Particular solutions in a convex hexagon

The vertices are A(3, 0), B(7, 0), C(9, 6), D(3, 7), E(0, 2) and F(0, 1), anticlockwise. Enclose the lowest eigenvalues of the continuum −∇² with hard walls.

Bounds are rounded outwards (lower ones down, upper ones up), and the relative error ε is rounded up.

In polar coordinates about a corner, with θ = 0 on the next side and continuous across the polygon, write [ν] = J_ν(0.663r) sin νθ. If ν is a multiple of 180°/angle, this vanishes on both adjacent sides. The sum u of the terms below solves −∇²u = 0.663²u exactly, and is fitted to be small on the walls. Every fit starts from an accurate finite-element estimate of the level.

corner | angle | terms | r, θ at (4.5, 3.5) | value there
A | 161.57° | 1.15[1.114] + 0.52[2.228] − 1.25[3.342] | 3.808, 66.8° | 0.8101
B | 108.43° | 0.79[1.660] − 0.86[3.320] | 4.301, 54.0° | 0.3965
C | 81.03° | 0.81[2.221] | 5.148, 38.5° | 0.3806
D | 111.50° | 1.04[1.614] + 0.52[3.229] | 3.808, 54.2° | 0.5428
E | 149.04° | −0.57[1.208] + 0.37[2.416] − 0.59[3.623] | 4.743, 108.4° | −0.3894
F | 108.43° | −1.65[1.660] − 0.49[3.320] | 5.148, 47.5° | −0.7432

side | u at its midpoint, corner by corner | proved bound on its size along the side
AB | 0.0949 + 0.0366 + 0.0774 − 0.2062 = 0.0027 | 0.015
BC | −0.2145 − 0.1069 + 0.1667 + 0.1521 = −0.0026 | 0.020
CD | 0.1134 − 0.2899 − 0.2353 + 0.4147 = 0.0029 | 0.015
DE | 0.1010 + 0.2719 + 0.0673 − 0.4453 = −0.0051 | 0.014
EF | −0.0191 + 0.2277 − 0.2336 + 0.0410 = 0.0160 | 0.018
FA | 0.1323 − 0.1693 + 0.2280 − 0.1773 = 0.0137 | 0.018

On the disc of radius 3.05 about (4.5, 3.5), the angular mean of u is 0.997 J₀(0.663r), whose square integrates to 0.997²π×3.05²(J₀² + J₁²), with J₀ = 0.211 and J₁ = 0.575 at the rim. So ‖u‖ ≥ 3.30. Then ε = (wall maximum)√area/‖u‖ ≤ 0.020√45/3.30 ≤ 0.041, and Moler–Payne puts a level between 0.663²/(1 ± ε), in [0.422, 0.459]. It is λ₁, since finite elements prove λ₂ ≥ 0.996. Longer sums, with the wavenumber refitted, give:

terms | relative error ε | lower | upper | time
16 | 0.027 | 0.428 | 0.453 | 0.2 s
24 | 0.0029 | 0.4395 | 0.4422 | 0.2 s
32 | 0.00033 | 0.44071 | 0.44101 | 0.3 s
40 | 3.1×10⁻⁵ | 0.440849 | 0.440877 | 0.4 s
48 | 2.5×10⁻⁶ | 0.4408618 | 0.4408642 | 0.5 s

With one corner left out and all 32 terms placed at the others, ε is 0.017 without A (ν = 1.114), 0.0092 without D (ν = 1.614), 0.0070 without B (ν = 1.660), 0.0057 without E (ν = 1.208), 0.0025 without F (ν = 1.660) and 0.0013 without C (ν = 2.221).

Higher levels are enclosed in the same way, and numbered by finite-element bounds on their neighbours.

level | the one before ≤ | the next ≥ | ε, 48 terms | enclosure
2 | 0.441 | 1.19 | 6.8×10⁻⁶ | 1.004535 to 1.004550
3 | 1.01 | 1.65 | 1.4×10⁻⁵ | 1.203600 to 1.203635
4 | 1.21 | 2.11 | 4.9×10⁻⁵ | 1.67946 to 1.67963